The mixture A₅B₅C₄ in a one-dimensional trap, with contact forces

Five bosons A of mass 6, five bosons B of mass 1 and four bosons C of mass 1 move in ℝ, each with p²/2m + ½mx² (ħ = ω = 1). A pair at distance r has V = 0.25δ(r) for AA, V = 0.5δ(r) for AB, V = 0.5δ(r) for AC, V = −0.25δ(r) for BB, V = −0.25δ(r) for BC and V = −0.5δ(r) for CC. E is the ground-state energy.

Bounds, including those on the pairs' levels, are rounded outwards (lower ones down, upper ones up). The gap and percentages come from the printed numbers.

The total mass is 30 + 5 + 4 = 39. Post's identity makes H − 1/2 a sum of pair terms ½wp² + ½kr² + V, with k = mm′/39 and w = (m + m′)²/(39mm′). For gδ(r) the lowest level is η√(wk), where 2Γ(¾ − η/2)/Γ(¼ − η/2) = −γ and γ = g/(w³k)^¼.
pair | number | k | w | √(wk) | γ | η | level ≥
AA | 10 | 12/13 | 4/39 | 0.3077 | 1.407 | 0.9860 | 0.3033
AB | 25 | 2/13 | 49/234 | 0.1795 | 2.579 | 1.1513 | 0.2066
AC | 20 | 2/13 | 49/234 | 0.1795 | 2.579 | 1.1513 | 0.2066
BB | 10 | 1/39 | 4/39 | 0.05128 | −3.44715 | −5.9206 | −0.3037
BC | 20 | 1/39 | 4/39 | 0.05128 | −3.44715 | −5.9206 | −0.3037
CC | 6 | 1/39 | 4/39 | 0.05128 | −6.8943 | −23.7604 | −1.2185
So E ≥ 0.5 + 10 × 0.3033 + 25 × 0.2066 + 20 × 0.2066 − 10 × 0.3037 − 20 × 0.3037 − 6 × 1.2185 = −3.5920.

The internal kinetic energy of A₅, B₅ and C₄ can be reshared, since any normalized mix of pᵢ − P/N, pⱼ − P′/N′ and two species' relative momentum is conjugate to r, with P and P′ their total momenta. A share s from N bosons of total mass M gives like pairs w = 4s/M, and n unlike pairs √w = Σ√(s(N − 1)²/Mn) + √((M + M′)²/39MM′n). A gives 0.59 (was 10/13) to AA, 0.22 (was 5/39) to AB and 0.19 (was 4/39) to AC; B gives 0.25 (was 10/13) to AB, 0.36 (was 5/39) to BB and 0.39 (was 4/39) to BC; C gives 0.18 (was 10/13) to AC, 0.32 (was 5/39) to BC and 0.5 (was 4/39) to CC (0.28 s to optimize).
pair | w, rounded down | √(wk) | γ | η | level ≥
AA | 0.59 × 2/15 ≥ 0.078666 | 0.2695 | 1.717 | 1.0417 | 0.2807
AB | [√(0.22 × 8/375) + √(0.25 × 16/125) + √(49/5850)]² ≥ 0.11486 | 0.13293 | 4.0464 | 1.25556 | 0.1669
AC | [√(0.19 × 2/75) + √(0.18 × 9/80) + √(289/23400)]² ≥ 0.10537 | 0.12732 | 4.3168 | 1.26856 | 0.1615
BB | 0.36 × 4/5 ≥ 0.28800 | 0.08593 | −1.58914 | −1.1783 | −0.1013
BC | [√(0.39 × 4/25) + √(0.32 × 9/80) + √(27/5200)]² ≥ 0.26172 | 0.08192 | −1.7074 | −1.3823 | −0.1133
CC | 0.5 × 1 ≥ 0.50000 | 0.11323 | −2.1014 | −2.15511 | −0.2441
Now E ≥ 0.5 + 10 × 0.2807 + 25 × 0.1669 + 20 × 0.1615 − 10 × 0.1013 − 20 × 0.1133 − 6 × 0.2441 = 5.9659.

From above take exp(−½Σar²), with a = 0.62 for AA, 0.017 for AB, 0.012 for AC, 0.13 for BB, 0.14 for BC and 0.23 for CC. A pair has ⟨r²⟩ = (1/2)R and ⟨δ⟩ = 1/√(πR), where R is its resistance in a network of conductances a. Modes within A have stiffness 5 × 0.62 + 5 × 0.017 + 4 × 0.012 = 3.233, within B have stiffness 5 × 0.017 + 5 × 0.13 + 4 × 0.14 = 1.295 and within C have stiffness 5 × 0.012 + 5 × 0.14 + 4 × 0.23 = 1.68. Energies are rounded up.
pair | R | (1/4)a(1/m + 1/m′) | (1/4)kR | ⟨V⟩ | all such pairs
AA | 2/3.233 ≈ 0.6186 | 0.0517 | 0.1428 | 0.1794 | 3.7390
AB | (4/5)/3.233 + (4/5)/1.295 + 1/0.64605 ≈ 2.4131 | 0.0050 | 0.0929 | 0.1816 | 6.9875
AC | (4/5)/3.233 + (3/4)/1.68 + 1/0.6090 ≈ 2.336 | 0.0035 | 0.0899 | 0.1846 | 5.5600
BB | 2/1.295 ≈ 1.544402 | 0.0650 | 0.0100 | −0.1134 | −0.3840
BC | (4/5)/1.295 + (3/4)/1.68 + 1/2.953 ≈ 1.403 | 0.0700 | 0.0090 | −0.1190 | −0.8000
CC | 2/1.68 ≈ 1.190 | 0.1150 | 0.0077 | −0.2585 | −0.8148
With the centre of mass, E ≤ 14.7877.

So 5.9659 ≤ E ≤ 14.7877. The gap 8.8218 is 58% of the trial state's Σ|⟨V⟩| = 15.1, and resharing closed 52% of Post's. Gaussians of the unrounded widths overshoot the reshared levels by totals of 0.7329 for AA, 2.9875 for AB, 2.4855 for AC, 0.4452 for BB, 0.9989 for BC and 0.5898 for CC, leaving 0.5820 for the trial state's extra kinetic energy and rounding. Whether E is above the free 7 stays open.

Changing only AB gives:
V for AB | A's share to AB | Post | reshared | upper
−0.5δ(r) | 0.781 | −23.520 | −13.281 | 0.248
0.25δ(r) | 0.16 | −4.442 | 5.449 | 12.346
δ(r) | 0.29 | −2.917 | 6.375 | 18.879